Raising a lower bound one operator at a time: one S–O σ bond and two lone pairs of the anion [CH-]1OS1, with one electron removed

The anion CHOS⁻ (SMILES [CH-]1OS1). Bond lengths in Å: O–S 1.68. We keep 6 electrons in 4 localized RHF/cc-pVDZ orbitals, and freeze the other 26. Filled in the mean field: 1 = σ(O–S), 2 = p(O), 3 = p(S). Empty: 4 = σ*(O–S).

Let a_p and b_p remove an up and a down electron from orbital p, and E_pq = a_p†a_q + b_p†b_q. Then H = Σ h_pq E_pq + ½ Σ (pq|rs) (E_pq E_rs − δ_qr E_ps) is defined by these rounded integrals, with h_pq = h_qp and (pq|rs) = (qp|rs) = (rs|pq). Any others are set to zero. That can drop small repulsion integrals. With that and the rounding, this H is only a model of the active space. Energies are in millihartree.
h11 = −3189, h22 = −2753, h33 = −1876, h44 = −2162, h12 = −11, h13 = 5, h14 = −311, h23 = −97, h24 = 2
(11|11) = 691, (11|22) = 592, (11|33) = 364, (11|44) = 554, (22|22) = 773, (22|33) = 274, (22|44) = 490, (33|33) = 470, (33|44) = 384, (44|44) = 507
(12|12) = 41, (13|13) = 13, (14|14) = 146, (23|23) = 3, (24|24) = 20, (34|34) = 22
(11|12) = 2, (11|14) = 98, (11|23) = 13, (22|14) = 179, (22|23) = 2, (33|14) = −69, (44|14) = 45, (44|23) = 5
(12|13) = 10, (12|24) = 23, (12|34) = −8, (13|34) = −16, (14|23) = −3

Here we take one electron away, and keep the same orbitals and geometry.

E₀ is the lowest energy of this finite-basis H for N↑ = 3 up and N↓ = 2 down electrons. Write u_p = a_p†a_p and d_p = b_p†b_p for the occupations. ⟨H⟩ is linear in the moments, the expectation values of normal-ordered products, which make up the reduced density matrices (RDMs). As H is real, we can take the state to be real, so that a product and its adjoint have the same moment. Minimizing ⟨H⟩ over all values of the moments that meet a chosen set of necessary conditions is a semidefinite program, and gives a lower bound (the variational 2-RDM method, or bootstrap).

The N-representability conditions that we impose are:
- Sum rules: ⟨(N↑ − 3)X⟩ = ⟨(N↓ − 2)X⟩ = 0, where X is 1, a_p†a_q or b_p†b_q.
- Box bounds: a product of occupations has a moment between 0 and 1, and any other moment is within ±0.5.
- ⟨A†A⟩ ≥ 0 for each single operator A that is a product of one or two creators or annihilators.
- The square O†O has ⟨O†O⟩ ≥ 0 for every real combination O of the operators in a chosen basis, so that their moment matrix ⟨A†B⟩ is positive semidefinite. It has a block for each way of changing N↑ and N↓: a†a (with b†b and 1), a†b, b†a, aa, ba, bb, a†a†, a†b†, b†b†, a, b, a† and b†. Complete blocks give the P (pair), Q (hole pair) and G (particle–hole) conditions.

This H is small enough to diagonalize, so we do that first. To make a trial state, we take the main kets of the exact lowest state, and optimize and round their amplitudes. This trial state, which we don't normalize, gives an upper bound. In its kets, pq creates the singlet pair a_p†b_q† + a_q†b_p†, pp creates a_p†b_p†, and a lone p creates a_p†.
ψ = 100|11 22 3⟩ − 51|11 33 2⟩ − 9|22 44 3⟩ − 7|14 22 3⟩ − 6|14 33 2⟩ + 3|33 44 2⟩ + 2|11 44 2⟩ − 2|11 44 3⟩ + 2|22 33 1⟩ − 2|22 34 1⟩ + |12 33 4⟩
Its energy is U ≈ −8812.179, and its correlation energy, counted from the determinant of its most occupied natural orbitals, is 28. The orbitals hold 1.97, 1.79, 1.21 and 0.03 electrons. By the gap we mean U minus the lower bound, and by a gain or loss a rise or fall of the lower bound. We also solve with complete blocks beforehand, and use that bound and E₀ to judge our progress and decide when to stop.

We start with the operators that act only within orbitals {1, 4} or {2, 3}:
Complete blocks: a, b, a†, b†
Block a†a: 1, u1, a1†a4, u2, a2†a3, a3†a2, u3, a4†a1, u4, d1, b1†b4, d2, b2†b3, b3†b2, d3, b4†b1, d4
Block a†b: a1†b1, a1†b4, a2†b2, a2†b3, a3†b2, a3†b3, a4†b1, a4†b4
Block b†a: b1†a1, b1†a4, b2†a2, b2†a3, b3†a2, b3†a3, b4†a1, b4†a4
Block aa: a4a1, a3a2
Block ba: b1a1, b4a1, b2a2, b3a2, b2a3, b3a3, b1a4, b4a4
Block bb: b4b1, b3b2
Block a†a†: a1†a4†, a2†a3†
Block a†b†: a1†b1†, a1†b4†, a2†b2†, a2†b3†, a3†b2†, a3†b3†, a4†b1†, a4†b4†
Block b†b†: b1†b4†, b2†b3†
The bound is then −8821.33.

At each step we look for single operators or small groups that would rule out the current minimizer, and shortlist them, mainly by cheap estimates that use ψ. We try each candidate by solving again, and keep the one that raises the bound most per operator. Those that we show or work through are picked afterwards: the winner, and a sample that favours large gains and violations. Choices are made before rounding, and ties or very near ties are broken arbitrarily. Gains, losses and computed bounds follow from the rounded gaps, so a very small gain or loss shows as zero. Moments, matrix entries, weights and other diagnostics are each rounded from unrounded values, so they can disagree in the last digits, or show as zero when small. Numbers are computed in floating point unless they are called proved. Proved bounds are rounded outwards, and the windows between them come from the printed numbers, as do percentages. By the minimizer we mean the optimal moments, taken near their analytic centre if they aren't unique.

The dual solution is a certificate: it writes ⟨H⟩ as the bound plus nonnegative terms, such as weighted squares. A term's slack is its value in ψ, so the slacks add up to the gap and show where the bound, or ψ, falls short. In a tight certificate, an operator's square can therefore have a large weight only if the operator nearly annihilates ψ. A certificate's split into squares isn't unique, so squares that we quote in different places can come from different splits.

Step 1. The gap is 9.15. We try 51 candidates, and show 11.
Slack in each block or other part of the certificate, leaving out any that rounds to zero: box bounds 4.0, single operators 0.6, a†a 1.3, a†b 0.3, b†a 0.3, ba 0.1, a†b† 0.3, b 0.7, a† 0.1, b† 1.5.
(a) The minimizer has ⟨u1b1†b2⟩ = −0.5 (0.01 in ψ; coefficient 4 in ⟨H⟩, counting every term with this moment), ⟨u1⟩ = 0.98, ⟨d1⟩ = 0.98, ⟨d2⟩ = 0.77, ⟨u1d1⟩ = 0.97, ⟨u1d2⟩ = 0.75 and ⟨b1†b2⟩ = 0.06. For O = a1†b1† + a1†b2†,
⟨O†O⟩ = [1 − ⟨u1⟩ − ⟨d1⟩ + ⟨u1d1⟩] + [1 − ⟨u1⟩ − ⟨d2⟩ + ⟨u1d2⟩] + 2[⟨u1b1†b2⟩ − ⟨b1†b2⟩] = 0.01 + 0.00 − 1.12 = −1.11, against 0.01 in ψ.
Adding a1†b2† would constrain ⟨u1b1†b2⟩, whose box-bound term has slack 2.0. It gains 2.23.
(b) The minimizer has ⟨u2b1†b2⟩ = 0.23 (0.01 in ψ; coefficient 0 in ⟨H⟩), ⟨u2⟩ = 1.00, ⟨u1u2⟩ = 0.98 and ⟨d1d2⟩ = 0.75. For O = b1†b2 + 0.8 u1 − 0.6 u2,
⟨O†O⟩ = [⟨d2⟩ − ⟨d1d2⟩] + 0.64⟨u1⟩ + 0.36⟨u2⟩ + 1.6⟨u1b1†b2⟩ − 1.2⟨u2b1†b2⟩ − 0.96⟨u1u2⟩ = 0.02 + 0.63 + 0.36 − 0.80 − 0.28 − 0.94 = −1.01, against 0.06 in ψ.
Adding b1†b2 would constrain ⟨u1b1†b2⟩, whose box-bound term has slack 2.0. It gains 2.22.
Gains from other candidates: a2†a1 → 1.98; b2†b1 → 2.12; b4†b3 → 0.01; a1†b2 → 2.18; a2†b4 → 0.00; b1†a2 → 1.96; a2†b1† → 2.00; a3†b4† → 0.00; a4†b2† → 0.00.
We keep a1†b2†, which puts a pair into σ(O–S) and p(O). Since a1†b2† puts an electron into the nearly full σ(O–S), it nearly annihilates ψ, and its square averages to only 0.0045 there. The new certificate has a1†b2† in the square of a1†b2† + 0.017 a1†b1†, with weight 121, and its cross terms with a1†b2† supply all of the coefficient 4 of ⟨u1b1†b2⟩ in ⟨H⟩.

Step 2. The gap is 6.92. We try 51 candidates, and show 12.
Terms with most slack, taking at most one from each block: 4.0(0.5 + ⟨d1a1†a2⟩) has 2.0; the square of b1† + 0.16 b2† − 0.06 b3† + … with weight 50 has 1.2.
(a) The minimizer has ⟨d1a1†a2⟩ = −0.5 (0.00 in ψ; coefficient 4 in ⟨H⟩), ⟨d1⟩ = 0.98, ⟨u1d1⟩ = 0.97 and ⟨u2d1⟩ = 0.98. For O = a1†b1 − a2†b1,
⟨O†O⟩ = [⟨d1⟩ − ⟨u1d1⟩] + [⟨d1⟩ − ⟨u2d1⟩] + 2⟨d1a1†a2⟩ = 0.01 + 0.00 − 1.00 = −0.99, against 0.01 in ψ.
Adding a2†b1 gains 1.99.
(b) The minimizer has ⟨u1⟩ = 0.98, ⟨u2⟩ = 1.00 and ⟨a1†a2⟩ = 0.00. For O = a1†b1† + a2†b1†,
⟨O†O⟩ = [1 − ⟨u1⟩ − ⟨d1⟩ + ⟨u1d1⟩] + [1 − ⟨u2⟩ − ⟨d1⟩ + ⟨u2d1⟩] + 2[⟨d1a1†a2⟩ − ⟨a1†a2⟩] = 0.01 + 0.00 − 1.00 = −0.99, against 0.01 in ψ.
Adding a2†b1† gains 2.02.
(c) The minimizer has ⟨b1†b3⟩ = −0.11 (−0.02 in ψ; coefficient 10 in ⟨H⟩) and ⟨u4b1†b3⟩ = −0.08 (0.00 in ψ; coefficient 0 in ⟨H⟩). For A = d3, B = u4, C = b3†b2 and D = b3†b1,
⟨A†A⟩ = ⟨d3⟩ = 0.231
⟨A†B⟩ = ⟨u4d3⟩ = 0.0031, ⟨B†B⟩ = ⟨u4⟩ = 0.022
⟨A†C⟩ = ⟨b2†b3⟩ = 0.402, ⟨B†C⟩ = ⟨u4b2†b3⟩ = 0.012, ⟨C†C⟩ = ⟨d2⟩ − ⟨d2d3⟩ = 0.769
⟨A†D⟩ = ⟨b1†b3⟩ = −0.112, ⟨B†D⟩ = ⟨u4b1†b3⟩ = −0.084, ⟨C†D⟩ = ⟨b1†b2⟩ − ⟨d3b1†b2⟩ = 0.029, ⟨D†D⟩ = ⟨d1⟩ − ⟨d1d3⟩ = 0.75
So O = A + 0.8B − 0.5C + 0.3D has ⟨O†O⟩ = −0.018, against 0.10 in ψ.
Adding b3†b1 gains 0.19.
Gains from other candidates: a1†a2 → 1.96; a2†a1 → 1.99; a2†a4 → 0.00; b4†b3 → 0.01; a1†b3 → 0.01; a3†b1 → 0.00; b1†a2 → 1.96; b3a4 → 0.00; a1†b3† → 0.27.
We keep a2†b1†, which puts a pair into σ(O–S) and p(O). Since a2†b1† puts an electron into the nearly full σ(O–S), it nearly annihilates ψ, and its square averages to only 0.0001 there. The new certificate has a2†b1† in the square of a2†b1† + 0.47 a1†b2† + 0.09 a1†b1†, with weight 22, and its cross terms with a2†b1† supply all of the coefficient 4 of ⟨d1a1†a2⟩ in ⟨H⟩.

If a square averages to −v at the minimizer, forcing it up to zero should raise the bound by about kv²/2, where k is its stiffness. A new operator often gains more than that, since it allows other squares too. One extra solve gives the stiffness of every square: 1/k = gᵀ(∇²Φ)⁻¹g, where g is the gradient of that average with respect to the independent moments, and Φ = −μ Σ log det is the interior-point solver's barrier, summed over the blocks and scalar inequalities, at the central path's point with μ = gap/200. These estimates can be a poor guide, so we leave them out at steps where box bounds account for much of the gap.

Step 3. The gap is 4.90. We try 51 candidates, and show 7.
(a) The minimizer has ⟨b1†b3⟩ = −0.11 (−0.02 in ψ; coefficient 10 in ⟨H⟩) and ⟨d4b1†b3⟩ = −0.06 (0.00 in ψ; coefficient 0 in ⟨H⟩). For A = d3, B = d4, C = b3†b2 and D = b3†b1,
⟨A†A⟩ = ⟨d3⟩ = 0.231
⟨A†B⟩ = ⟨d3d4⟩ = 0, ⟨B†B⟩ = ⟨d4⟩ = 0.016
⟨A†C⟩ = ⟨b2†b3⟩ = 0.402, ⟨B†C⟩ = ⟨d4b2†b3⟩ = 0.011, ⟨C†C⟩ = ⟨d2⟩ − ⟨d2d3⟩ = 0.769
⟨A†D⟩ = ⟨b1†b3⟩ = −0.112, ⟨B†D⟩ = ⟨d4b1†b3⟩ = −0.056, ⟨C†D⟩ = ⟨b1†b2⟩ − ⟨d3b1†b2⟩ = 0.029, ⟨D†D⟩ = ⟨d1⟩ − ⟨d1d3⟩ = 0.75
So O = A + 0.7B − 0.5C + 0.2D has ⟨O†O⟩ = −0.015, against 0.051 in ψ.
Adding b3†b1 would give the enlarged matrix the lowest eigenvalue −0.024, whose eigenvector's square has stiffness 10, which suggests a gain of less than 0.01. It gains 0.22.
(b) The minimizer has ⟨u4b1†b3⟩ = −0.075 (0.00 in ψ; coefficient 0 in ⟨H⟩), ⟨u4⟩ = 0.02, ⟨d3⟩ = 0.23 and ⟨d1d3⟩ = 0.23. For O = b1†b3 + 0.9 u4,
⟨O†O⟩ = [⟨d3⟩ − ⟨d1d3⟩] + 0.81⟨u4⟩ + 1.8⟨u4b1†b3⟩ = 0.000 + 0.016 − 0.135 = −0.119, against 0.017 in ψ.
Adding b1†b3 would give eigenvalue −0.11 and stiffness 0.31, so we expect less than 0.01. It gains 1.11.
Gains from other candidates: b1†b2 → 0.91; b2a1 → 0.23; b4b3 → 0.00; b1†b2† → 0.00; b2†b4† → 0.00.
We keep b1†b3, which moves an electron from p(S) to σ(O–S).

Step 4. The gap is 3.79. We try 50 candidates, and show 7.
Slack by part: single operators 0.01, a†a 1.86, a†b 0.25, b†a 0.29, ba 0.08, bb 0.01, a†b† 0.69, b†b† 0.01, b 0.04, a† 0.13, b† 0.42.
Terms with most slack: the square of b1†b3 − 0.74 d3 + 0.33 a1†a4 + 0.7 + … with weight 93 has 0.8; the square of b2† + 0.74 b1† + 0.46 b3† − 0.12 b4† with weight 12 has 0.42.
The minimizer has ⟨d4a3†a4⟩ = −0.017 (0.000 in ψ; coefficient 0 in ⟨H⟩), ⟨u3b2†b4⟩ = −0.06 (0.00 in ψ; coefficient 0 in ⟨H⟩), ⟨u3d2⟩ = 0.77, ⟨u3d4⟩ = 0.013, ⟨u4d4⟩ = 0.010 and ⟨a3†b2†b4a4⟩ = −0.03. For O = b4a3 + b4a4 + 0.1 b2a3,
⟨O†O⟩ = ⟨u3d4⟩ + ⟨u4d4⟩ + 0.01⟨u3d2⟩ + 2⟨d4a3†a4⟩ + 0.2⟨u3b2†b4⟩ + 0.2⟨a3†b2†b4a4⟩ = 0.013 + 0.010 + 0.008 − 0.034 − 0.012 − 0.006 = −0.021, against 0.025 in ψ.
Adding b4a3 would give eigenvalue −0.016 and stiffness 0.21, so we expect less than 0.01. It gains 0.00. The new minimizer satisfies this square mainly by moving ⟨d4a3†a4⟩ from −0.017 to 0.000.
Other candidates:
add | lowest eigenvector of the enlarged matrix | eigenvalue −v | eigenvector's square in ψ | k | kv²/2 | gain
b1†b2 | 0.7 b1†b2 + 0.6 b1†b4 − 0.2 u4 + 0.2 u3 + … | −0.057 | 0.0066 | 0.28 | <0.01 | 0.37
b2†b4 | 0.7 b2†b4 + 0.4 u4 + 0.3 d3 − 0.2 d1 + … | −0.087 | 0.0091 | 0.21 | <0.01 | 0.40
b3†b1 | 0.6 d3 − 0.6 d1 + 0.4 d2 + 0.1 b3†b1 + … | −0.0072 | 0.0067 | 16000 | 0.41 | 0.70
a1†a2†, a1†a3† | 0.7 a1†a2† + 0.7 a1†a3† | −0.0021 | 0 | 4100 | 0.01 | 0.01
a4†b3† | 0.7 a1†b2† + 0.5 a4†b1† + 0.3 a2†b1† − 0.1 a4†b3† + … | −0.013 | 0.0047 | 24 | <0.01 | 0.74
b2†b4† | 0.8 b2†b3† − 0.6 b1†b4† − 0.2 b2†b4† | −0.014 | 0.010 | 1400 | 0.14 | 0.69
We keep a4†b3†, which puts a pair into p(S) and σ*(O–S). To see why a1†b2† and a4†b3† go together, note that a1†b2†|14 33 2⟩ = −a4†b3†|11 22 3⟩ and a1†b2†|12 33 4⟩ = a4†b3†|11 22 3⟩. In ψ, |14 33 2⟩, |12 33 4⟩ and |11 22 3⟩ have amplitudes −6, 1 and 100, so they cancel in a1†b2† − 0.07 a4†b3†. Its square averages to 0.00055 in ψ, against 0.0045 for a1†b2† alone. The new certificate has a4†b3† in the square of a1†b2† + 0.6 a2†b1† + 0.29 a4†b1† − 0.11 a4†b3† + …, with weight 95, and its cross terms with a4†b3† supply 6.0 of the coefficient 10 of ⟨b1†b3⟩ in ⟨H⟩.

Step 5. The gap is 3.05. We try 51 candidates, and show 8.
add | eigenvector | −v | in ψ | k | kv²/2 | gain
b3†b1 | 0.6 d3 − 0.6 d1 + 0.4 d2 + 0.1 b3†b1 + … | −0.0069 | 0.0063 | 35000 | 0.83 | 0.85
b3†b4 | 0.7 b3†b4 − 0.5 a1†a4 + 0.4 u4 + 0.1 d1 + … | −0.11 | 0.008 | 3.8 | 0.02 | 0.85
b1†a3 | 0.7 b1†a4 + 0.6 b1†a3 − 0.3 b2†a3 − 0.2 b3†a3 + … | −0.0088 | 0.0069 | 0.21 | <0.01 | 0.00
b2a1 | 0.9 b4a1 − 0.4 b1a4 + 0.1 b2a1 − 0.05 b4a4 + … | −0.0053 | 0.010 | 3600 | 0.05 | 0.07
b3a4 | 0.7 b3a4 + 0.5 b4a4 − 0.5 b4a1 + 0.2 b3a2 + … | −0.11 | 0.004 | 4.4 | 0.03 | 0.84
b3b1 | 0.8 b4b1 − 0.6 b3b2 + 0.2 b3b1 | −0.014 | 0.010 | 1600 | 0.16 | 0.77
b2†b4† | 0.8 b2†b3† − 0.6 b1†b4† − 0.2 b2†b4† | −0.014 | 0.010 | 1600 | 0.16 | 0.77
b3†b4† | 0.8 b1†b4† − 0.6 b2†b3† − 0.1 b3†b4† | −0.0084 | 0.0059 | 18 | <0.01 | 0.81
We keep b3†b1, which moves an electron from σ(O–S) to p(S).

Step 6. The gap is 2.196. We try 51 candidates, and show 7.
(a) The minimizer has ⟨u4b2†b4⟩ = −0.059 (0.00 in ψ; coefficient 0 in ⟨H⟩), ⟨u4⟩ = 0.02, ⟨d4⟩ = 0.02 and ⟨d2d4⟩ = 0.01. For O = b2†b4 + 0.9 u4,
⟨O†O⟩ = [⟨d4⟩ − ⟨d2d4⟩] + 0.81⟨u4⟩ + 1.8⟨u4b2†b4⟩ = 0.010 + 0.016 − 0.106 = −0.080, against 0.017 in ψ.
Adding b2†b4 would give eigenvalue −0.084 and stiffness 0.12, so we expect less than 0.001. It gains 0.443.
(b) The minimizer has ⟨u1b3†b4⟩ = −0.056 (0.00 in ψ; coefficient 0 in ⟨H⟩), ⟨u1⟩ = 0.985, ⟨d3⟩ = 0.216, ⟨d4⟩ = 0.015, ⟨u1d3⟩ = 0.212, ⟨u1d4⟩ = 0.008 and ⟨b3†b4⟩ = −0.034. For O = a1†b4† + 0.9 a1†b3†,
⟨O†O⟩ = [1 − ⟨u1⟩ − ⟨d4⟩ + ⟨u1d4⟩] + 0.81[1 − ⟨u1⟩ − ⟨d3⟩ + ⟨u1d3⟩] + 1.8[⟨u1b3†b4⟩ − ⟨b3†b4⟩] = 0.008 + 0.009 − 0.040 = −0.023, against 0.016 in ψ.
Adding a1†b3† would give eigenvalue −0.019 and stiffness 0.18, so we expect less than 0.001. It gains 0.210.
Gains from other candidates: b3a4 → 0.144; b3b1 → 0.121; b4b2 → 0.015; a4†b2† → 0.009; b2†b4† → 0.121.
We keep b2†b4, which moves an electron from σ*(O–S) to p(O). Note that b2†b4|14 33 2⟩ = b3†b1|11 22 3⟩. These kets have amplitudes −6 and 100 in ψ, so they cancel in b2†b4 + 0.06 b3†b1. Its square averages to 0.0011 in ψ, against 0.0041 for b2†b4 alone. The new certificate has b2†b4 in the square of b2†b4 + 0.16 b1†b4 + 0.16 b1†b3 + 0.07 b3†b1 + …, with weight 50, and its cross terms with b2†b4 supply all of the coefficient −16 of ⟨b1†b4†b3b2⟩ in ⟨H⟩.

Step 7. The gap is 1.753. We try 52 candidates, and show 9.
(a) The minimizer has ⟨d4a3†a4⟩ = −0.0119 (0.000 in ψ; coefficient 0 in ⟨H⟩), ⟨u4⟩ = 0.0190, ⟨d4⟩ = 0.015 and ⟨u3u4⟩ = 0.0166. For O = a3†a4 + 0.6 d4,
⟨O†O⟩ = [⟨u4⟩ − ⟨u3u4⟩] + 0.36⟨d4⟩ + 1.2⟨d4a3†a4⟩ = 0.0024 + 0.0054 − 0.0143 = −0.0065, against 0.0051 in ψ.
Adding a3†a4 would give eigenvalue −0.020 and stiffness 0.20, so we expect less than 0.001. It gains 0.234.
(b) The minimizer has ⟨u4b3†b4⟩ = 0.035 (0.00 in ψ; coefficient 0 in ⟨H⟩), ⟨a1†b4†b3a4⟩ = 0.032 (0.000 in ψ; coefficient 0 in ⟨H⟩), ⟨u1u4⟩ = 0.00 and ⟨d3d4⟩ = 0.004. For O = b3†b4 − 0.7 a1†a4 − 0.7 u4,
⟨O†O⟩ = [⟨d4⟩ − ⟨d3d4⟩] + 0.49[⟨u4⟩ − ⟨u1u4⟩] + 0.49⟨u4⟩ − 1.4⟨a1†b4†b3a4⟩ − 1.4⟨u4b3†b4⟩ = 0.011 + 0.009 + 0.009 − 0.045 − 0.049 = −0.065, against 0.024 in ψ.
Adding b3†b4 would give eigenvalue −0.043 and stiffness 3.2, so we expect 0.003. It gains 0.148.
(c) The minimizer has ⟨a2†a4⟩ = −0.033 (0.000 in ψ; coefficient 4 in ⟨H⟩). For A = a2†b2†, B = a4†b2† and C = a4†b3†,
⟨A†A⟩ = 1 − ⟨u2⟩ − ⟨d2⟩ + ⟨u2d2⟩ = 0.001
⟨A†B⟩ = −⟨a2†a4⟩ + ⟨d2a2†a4⟩ = 0.041, ⟨B†B⟩ = 1 − ⟨u4⟩ − ⟨d2⟩ + ⟨u4d2⟩ = 0.21
⟨A†C⟩ = ⟨a2†b2†b3a4⟩ = −0.007, ⟨B†C⟩ = −⟨b2†b3⟩ + ⟨u4b2†b3⟩ = −0.39, ⟨C†C⟩ = 1 − ⟨u4⟩ − ⟨d3⟩ + ⟨u4d3⟩ = 0.77
So O = A − 0.8B − 0.4C has ⟨O†O⟩ = −0.051, against 0.0040 in ψ.
Adding a4†b2† would give eigenvalue −0.039 and stiffness 0.18, so we expect less than 0.001. It gains 0.043.
Gains from other candidates: b4†b2 → 0.072; a1†b2 → 0.040; a3†b1 → 0.002; b3a4 → 0.166; a3†b1† → 0.324; b1†b2†, b1†b3† and b3†b4† → 0.170.
We keep a3†b1†, which puts a pair into σ(O–S) and p(S).

Step 8. The gap is 1.429. We try 52 candidates, and show 8.
Slack by part: a†a 0.83, a†b 0.03, b†a 0.10, ba 0.07, a†b† 0.30, a† 0.10.
Terms with most slack: the square of a1†a4 + 0.94 b1†b4 − 0.88 d3 + 1.2 + … with weight 305 has 0.37; the square of a2†b2† + 0.56 a1†b1† − 0.47 a1†b2† + 0.36 a3†b2† + … with weight 180 has 0.13; the square of b1†a4 − 0.16 b2†a2 + 0.15 b4†a4 + 0.09 b2†a3 + … with weight 134 has 0.10.
add | eigenvector | −v | in ψ | k | kv²/2 | gain
b3†b4 | 0.7 b3†b4 − 0.5 u4 − 0.4 a1†a4 + 0.1 u2 + … | −0.049 | 0.0063 | 2.3 | 0.003 | 0.160
b2†a4 | 0.7 b2†a4 + 0.5 b2†a3 + 0.4 b2†a2 + 0.2 b3†a3 + … | −0.036 | 0.0082 | 0.14 | <0.001 | 0.000
b3a4 | 0.7 b3a4 − 0.5 b4a4 − 0.3 b4a1 + 0.3 b3a3 + … | −0.065 | 0.0047 | 11 | 0.023 | 0.179
b2b1, b4b2, b4b3 | 0.8 b4b3 − 0.4 b4b2 + 0.4 b4b1 + 0.08 b2b1 + … | −0.0041 | 0.00070 | 13000 | 0.11 | 0.195
a1†b3† | 0.6 a1†b3† + 0.6 a1†b4† + 0.4 a1†b2† − 0.1 a4†b1† + … | −0.014 | 0.0036 | 0.14 | <0.001 | 0.200
a3†b4† | 0.7 a3†b4† + 0.7 a3†b3† − 0.1 a1†b1† − 0.09 a1†b4† + … | −0.015 | 0.0006 | 0.086 | <0.001 | 0.046
a4†b2† | 0.6 a4†b2† − 0.6 a3†b2† − 0.4 a2†b2† + 0.3 a4†b3† + … | −0.044 | 0.0034 | 0.16 | <0.001 | 0.234
b1†b2†, b1†b3†, b3†b4† | 0.8 b1†b2† + 0.4 b1†b3† + 0.4 b2†b3† + 0.08 b3†b4† + … | −0.0041 | 0.00070 | 13000 | 0.11 | 0.195
We keep a4†b2†, which puts a pair into p(O) and σ*(O–S). The operator a4†b2† + 0.5 a4†b3† puts an electron into the combination of orbitals φ2 + 0.5φ3 (where φ_p is orbital p), which already holds 0.99 down electrons. So its square averages to only 0.0057 in ψ, against 0.20 for a4†b2† alone. The new certificate has a4†b2† in the square of a2†b1† − 0.59 a3†b1† + 0.5 a4†b1† + 0.17 a4†b2† + 0.07 a4†b3† + …, with weight 127, and its cross terms with a4†b2† supply −21 of the coefficient −22 of ⟨b1†b2⟩ in ⟨H⟩.

Step 9. The gap is 1.195. We try 49 candidates, and show 8.
add | eigenvector | −v | in ψ | k | kv²/2 | gain
a2†a4 | 0.7 a2†a4 − 0.5 d4 + 0.4 d3 + 0.2 d2 + … | −0.038 | 0.0031 | 11 | 0.008 | 0.054
a3†a4 | 0.7 a3†a4 − 0.5 d4 + 0.4 d3 + 0.2 d2 + … | −0.034 | 0.0029 | 5.7 | 0.003 | 0.028
b2†b1 | 0.8 b2†b4 + 0.4 b2†b3 + 0.3 b2†b1 − 0.2 d2 + … | −0.0011 | 0.0010 | 65000 | 0.039 | 0.054
a3†b1 | 0.8 a3†b1 + 0.6 a1†b4 − 0.3 a1†b1 − 0.2 a4†b4 + … | −0.0036 | 0.0010 | 0.060 | <0.001 | 0.026
a4†b2 | 0.7 a2†b2 + 0.6 a3†b2 − 0.3 a4†b4 − 0.06 a4†b2 + … | −0.0031 | 0.0031 | 15000 | 0.072 | 0.105
b4a2 | 0.8 b4a4 − 0.6 b4a2 + 0.07 b1a1 + 0.04 b3a3 + … | −0.023 | 0.0048 | 4.2 | 0.001 | 0.016
b2b1, b4b2, b4b3 | 0.8 b4b3 − 0.4 b4b2 + 0.4 b4b1 + 0.08 b2b1 + … | −0.0036 | 0.00059 | 11000 | 0.071 | 0.122
a1†b3† | 0.7 a1†b2† + 0.6 a1†b3† + 0.3 a4†b2† − 0.2 a3†b3† + … | −0.0072 | 0.00023 | 1.2 | <0.001 | 0.305
We keep a1†b3†, which puts a pair into σ(O–S) and p(S). The new certificate has a1†b3† in the square of a1†b3† + 0.95 a4†b2† + 0.77 a1†b2† + 0.55 a2†b1† + …, with weight 61, and its cross terms with a1†b3† supply −94 of the coefficient −194 of ⟨b2†b3⟩ in ⟨H⟩.

Step 10. The gap is 0.890. We try 48 candidates, and show 6.
Slack by part: a†a 0.58, a†b 0.02, ba 0.04, bb 0.02, a†b† 0.11, b†b† 0.02, a† 0.10.
add | eigenvector | −v | in ψ | k | kv²/2 | gain
a2†a4 | 0.7 a2†a4 − 0.5 d4 + 0.4 d3 + 0.2 d2 + … | −0.042 | 0.0031 | 20 | 0.018 | 0.053
a3†a4 | 0.7 a3†a4 − 0.5 d4 + 0.4 d3 + 0.2 d2 + … | −0.026 | 0.0026 | 6.2 | 0.002 | 0.034
b4†b2 | 0.7 b1†b3 − 0.4 a1†a4 + 0.3 d1 + 0.07 b4†b2 + … | −0.0026 | 0.0015 | 17000 | 0.057 | 0.075
a4†b3 | 0.6 a1†b4 − 0.5 a4†b4 + 0.4 a2†b3 − 0.3 a4†b3 + … | −0.022 | 0.019 | 58 | 0.014 | 0.100
b3a4 | 0.7 b3a4 − 0.5 b4a4 + 0.4 b3a2 + 0.2 b3a3 + … | −0.040 | 0.0051 | 19 | 0.015 | 0.045
a2†b4† | 0.8 a2†b4† + 0.6 a2†b3† − 0.2 a1†b1† − 0.1 a1†b3† + … | −0.018 | 0.0033 | 0.070 | <0.001 | 0.139
We keep a2†b4†, which puts a pair into p(O) and σ*(O–S). The new certificate has a2†b4† in the square of a2†b4† + 0.64 a2†b1† + 0.58 a1†b2† + 0.27 a4†b2† + …, with weight 78, and its cross terms with a2†b4† supply 99 of the coefficient 358 of ⟨u2b1†b4⟩ in ⟨H⟩.

Step 11. The gap is 0.751. We try 46 candidates, and show 9.
Terms with most slack: the square of a1†a4 + 0.89 b1†b4 − 0.44 u3 + 0.67 + … with weight 445 has 0.32.
add | eigenvector | −v | in ψ | k | kv²/2 | gain
a2†a4 | 0.7 a2†a4 − 0.4 d3 + 0.4 d4 + 0.3 d1 + … | −0.0042 | 0.00088 | 5.0 | <0.001 | 0.010
b3†b4 | 0.6 b3†b4 + 0.5 u3 − 0.4 u4 + 0.3 b2†b4 + … | −0.0072 | 0.0033 | 7.1 | <0.001 | 0.058
b4†b2 | 0.7 b1†b3 + 0.3 d1 − 0.3 d2 + 0.07 b4†b2 + … | −0.0021 | 0.0014 | 20000 | 0.044 | 0.058
a1†b2 | 0.9 a3†b2 − 0.3 a1†b2 − 0.2 a4†b4 + 0.1 a2†b2 + … | −0.0014 | 0.0011 | 16000 | 0.016 | 0.032
a4†b2, a4†b3 | 0.7 a1†b4 − 0.6 a4†b3 + 0.3 a4†b2 − 0.1 a4†b4 + … | −0.031 | 0.0024 | 30 | 0.014 | 0.042
b3†a4 | 0.7 b4†a4 + 0.6 b1†a1 + 0.5 b3†a4 + 0.1 b1†a4 + … | −0.0021 | 0.0027 | 30 | <0.001 | 0.000
b2b1, b4b2, b4b3 | 0.8 b4b3 + 0.5 b4b1 − 0.3 b4b2 + 0.08 b2b1 + … | −0.0026 | 0.00052 | 19000 | 0.064 | 0.093
a3†b4† | 0.7 a3†b4† + 0.6 a3†b3† − 0.4 a1†b4† − 0.1 a1†b1† + … | −0.010 | 0.0004 | 0.67 | <0.001 | 0.035
b1†b2†, b1†b3†, b3†b4† | 0.8 b1†b2† + 0.5 b2†b3† + 0.3 b1†b3† + 0.08 b3†b4† + … | −0.0026 | 0.00052 | 19000 | 0.064 | 0.093
We keep b3†b4, which moves an electron from σ*(O–S) to p(S).

Step 12. The gap is 0.693. We try 40 candidates, and show 9.
add | eigenvector | −v | in ψ | k | kv²/2 | gain
a3†a4 | 0.7 a3†a4 − 0.4 d4 + 0.4 d3 + 0.2 d2 + … | −0.014 | 0.0017 | 1.0 | <0.001 | 0.007
a4†a3 | 0.8 b2†b4 + 0.3 d3 − 0.3 d4 + 0.03 a4†a3 + … | −0.00081 | 0.0010 | 1000 | <0.001 | 0.020
b4†b2 | 0.7 b1†b3 − 0.3 a1†a4 − 0.3 d2 + 0.06 b4†b2 + … | −0.0011 | 0.00093 | 25000 | 0.015 | 0.020
a1†b2 | 0.9 a3†b2 − 0.3 a1†b2 − 0.2 a3†b3 + 0.1 a1†b1 + … | −0.0012 | 0.0010 | 19000 | 0.014 | 0.029
a3†b4 | 0.7 a3†b4 + 0.6 a4†b4 + 0.3 a1†b4 + 0.2 a1†b1 + … | −0.011 | 0.0007 | 38 | 0.002 | 0.024
b2b1 | 0.9 b3b2 − 0.5 b4b1 − 0.023 b2b1 | −0.00040 | 0.000080 | 210000 | 0.017 | 0.027
b3b1 | 0.9 b3b2 − 0.5 b4b1 − 0.04 b3b1 | −0.00039 | 0.000084 | 220000 | 0.017 | 0.027
a3†b4† | 0.7 a3†b4† − 0.5 a1†b4† − 0.3 a1†b1† + 0.3 a4†b1† + … | −0.0060 | 0.00084 | 0.077 | <0.001 | 0.045
b2†b4† | 0.9 b1†b4† − 0.5 b2†b3† + 0.04 b2†b4† | −0.00039 | 0.000084 | 220000 | 0.017 | 0.027
We keep a3†b4†, which puts a pair into p(S) and σ*(O–S).

Step 13. The gap is 0.648. We try 41 candidates, and show 14.
(a) The minimizer has ⟨d2d3⟩ = 0.00005 (0.0007 in ψ), ⟨d1d2⟩ = 0.78 and ⟨d2b1†b3⟩ = −0.0147. For O = b3b2 − 0.02 b2b1,
⟨O†O⟩ = ⟨d2d3⟩ + 0.0004⟨d1d2⟩ + 0.04⟨d2b1†b3⟩ = 0.00005 + 0.00031 − 0.00059 = −0.00023, against 0.00039 in ψ.
Adding b2b1 would give eigenvalue −0.00040 and stiffness 210000, so we expect 0.017. It gains 0.030.
(b) The minimizer has ⟨d2b1†b4⟩ = −0.0368 (−0.0340 in ψ; coefficient 312 in ⟨H⟩) and ⟨d2d4⟩ = 0.0092 (0.0082 in ψ). For A = b2†b4, B = b3†b4, C = b2†b1 and D = u2,
⟨A†A⟩ = ⟨d4⟩ − ⟨d2d4⟩ = 0.00421
⟨A†B⟩ = −⟨d4b2†b3⟩ = 0.00032, ⟨B†B⟩ = ⟨d4⟩ − ⟨d3d4⟩ = 0.00954
⟨A†C⟩ = ⟨b1†b4⟩ − ⟨d2b1†b4⟩ = 0.02456, ⟨B†C⟩ = ⟨b1†b3†b4b2⟩ = 0.02665, ⟨C†C⟩ = ⟨d1⟩ − ⟨d1d2⟩ = 0.2071
⟨A†D⟩ = ⟨u2b2†b4⟩ = −0.0092, ⟨B†D⟩ = ⟨u2b3†b4⟩ = −0.005, ⟨C†D⟩ = ⟨u2b1†b2⟩ = 0.007, ⟨D†D⟩ = ⟨u2⟩ = 1.00
So O = A + 0.5B − 0.18C + 0.01D has ⟨O†O⟩ = −0.00017, against 0.00094 in ψ.
Adding b2†b1 would give eigenvalue −0.0012 and stiffness 18000, so we expect 0.013. It gains 0.019.
Gains from other candidates: a1†a2 → 0.002; a2†a4 → 0.005; a4†a2 → 0.016; b4†b2 → 0.015; a3†b4 → 0.002; a4†b2 and a4†b3 → 0.018; b2a1 and b3a1 → 0.015; b4a2 → 0.003; b3b1 → 0.029; b4b3 → 0.015; b2†b4† → 0.029; b3†b4† → 0.030.
We keep b2b1, which takes a pair from σ(O–S) and p(O). Note that b3b2|22 33 1⟩ = b2b1|11 22 3⟩. These kets have amplitudes 2 and 100 in ψ, so they cancel in b3b2 − 0.02 b2b1. Its square averages to 0.00039 in ψ, against 0.00070 for b3b2 alone. The new certificate has b2b1 in the square of b3b2 − 0.04 b4b1 − 0.018 b2b1, with weight 210.

Step 14. The gap is 0.618. We try 52 candidates, and show 7.
Slack by part: a†a 0.41, a†b 0.02, ba 0.03, bb 0.08, a†b† 0.08.
add | eigenvector | −v | in ψ | k | kv²/2 | gain
a4†a2 | 0.9 b2†b4 + 0.3 b3†b4 + 0.1 a2†a3 + 0.022 a4†a2 + … | −0.00044 | 0.00054 | 4500 | <0.001 | 0.017
a4†a3 | 0.9 b2†b4 + 0.3 b3†b4 − 0.1 b1†b3 + 0.023 a4†a3 + … | −0.00046 | 0.00057 | 1400 | <0.001 | 0.016
a4†b2 | 0.7 a4†b4 − 0.5 a2†b2 + 0.3 a1†b1 + 0.015 a4†b2 + … | −0.00015 | 0.00019 | 440000 | 0.005 | 0.011
a4†b2, a4†b3 | 0.7 a1†b4 − 0.6 a4†b3 + 0.3 a4†b2 − 0.2 a2†b3 + … | −0.0092 | 0.0018 | 190 | 0.008 | 0.015
b2a1, b3a1 | 0.8 b4a4 + 0.5 b3a1 − 0.3 b2a1 + 0.07 b1a1 + … | −0.0081 | 0.0019 | 230 | 0.008 | 0.009
b4a3 | b4a4 + 0.2 b4a3 + 0.09 b3a3 − 0.09 b1a4 + … | −0.00049 | 0.00062 | 1500 | <0.001 | 0.001
b1†b2†, b2†b4† | 0.9 b2†b3† + 0.4 b1†b2† + 0.1 b1†b4† − 0.07 b2†b4† | −0.00028 | 0.00090 | 44000 | 0.002 | 0.002
We keep a4†a2, which moves an electron from p(O) to σ*(O–S).

With 14 operators added, the bound is −8812.780 and the gap is 0.601. We stop here, because little is left to gain in this way.

To judge what completing one block would gain, we can add up kv²/2 over the negative eigenvectors that it would have at the last minimizer:
block | lowest eigenvalue | Σ kv²/2 | gain
a†a | −0.049 | 0.022 | 0.255
a†b | −0.010 | 0.017 | 0.064
b†a | 0 | 0 | 0.000
aa | −0.020 | 0.001 | 0.000
ba | −0.0091 | 0.011 | 0.014
bb | −0.00064 | 0.012 | 0.030
a†a† | −0.034 | 0.001 | 0.027
b†b† | −0.00064 | 0.012 | 0.030
Completing every block, which gives all of P, Q and G, would leave a gap of 0.316. Adding the T1 and T2 conditions as well, ⟨O†O + OO†⟩ ≥ 0 for every cubic O, would leave 0.046.

To see which of the first 13 choices still matter, we take each out of the final basis in turn:
operators | gain when added | loss if removed now
a1†b2† | 2.23 | 1.142
a2†b1† | 2.02 | 0.306
b1†b3 | 1.11 | 0.006
a4†b3† | 0.74 | 0.202
b3†b1 | 0.85 | 0.158
b2†b4 | 0.443 | 0.270
a3†b1† | 0.324 | 0.125
a4†b2† | 0.234 | 0.182
a1†b3† | 0.305 | 0.204
a2†b4† | 0.139 | 0.075
b3†b4 | 0.058 | 0.059
a3†b4† | 0.045 | 0.046
b2b1 | 0.030 | 0.031

A cheaper search takes the candidate with the highest score per operator at each step, without trying the others. Let −v be the lowest eigenvalue that the candidate's block would have at the minimizer, and s the average in ψ of that eigenvector's square. From the same start, each score picks up to 13 operators, and stops sooner if it finds no candidate that fits. These are its picks, and the gap after each:
By the violation v: b1†b2 → 6.93; a2†a1 → 4.94; b1†b3 → 3.74; b2†b4 → 3.23; a2†a4 → 3.13; a2†b1† → 3.08; a3†a4 → 3.06; b2†b1 → 2.239; b4†b3 → 1.794; b3a4 → 1.772; a2†b4 → 1.715; a1†b2† → 1.607; a4†b3† → 0.996.
By the relative violation v/(v + s): a2†b1† → 7.15; a3†b1† → 6.90; a1†b2† → 4.85; a2†b4 → 4.85; a3†b4† → 4.69; b4b3 → 4.69; a3†b4 → 4.66; a1†b3 → 4.63; b1†b3† → 4.63; a2†b4† → 4.31; b3b1 → 2.463; b4b2 → 2.207; a4†b2 → 1.616.
By their product v²/(v + s): b1†b2 → 6.93; a2†a1 → 4.94; b3a4 → 4.94; b2†b4 → 4.16; a2†a4 → 4.06; b1†b3 → 3.13; a2†b1† → 3.08; a3†a4 → 3.06; b4†b3 → 2.305; a1†b3 → 2.287; a1†b2 and a4†b3 → 1.642; b3†b1 → 1.070.
The search above left 0.618 after 13 operators.

The sum-of-squares certificate for the conditions that we chose, rounded to rational numbers and verified in exact arithmetic, proves E₀ ≥ −8812.781. These are some of its main squares:
weight | operator | slack
484 | a1†b1† + 0.16 a1†b4† + 0.08 a4†b4† + 0.08 a2†b2† + … | 0.01
449 | a1†a4 + 0.92 b1†b4 − 0.42 u3 + 0.63 + … | 0.31
238 | a4†b1† − 0.81 a1†b4† − 0.06 a3†b3† − 0.06 a3†b2† + … | 0.004
164 | b4a4 + 0.11 b3a3 − 0.09 b4a1 + 0.08 b1a1 + … | 0.03
129 | d3 + 0.76 u3 + 0.58 b2†b3 − 2.06 + … | 0.06
30 | b2†b3 + 0.83 b1†b4 − 0.69 d2 + 0.99 + … | 0.01
Note that a1†b1†|22 44 3⟩ = a4†b4†|11 22 3⟩. These kets have amplitudes −9 and 100 in ψ, so they cancel in a1†b1† + 0.09 a4†b4†. Its square averages to 0.00020 in ψ, against 0.0070 for a1†b1† alone.

With the trial state, we have proved −8812.781 ≤ E₀ ≤ −8812.179, a window of 0.602, or 2.2% of ψ's correlation energy. Our earlier diagonalization gave E₀ ≈ −8812.226, so the lower bound is off by 0.555 and the upper by 0.047.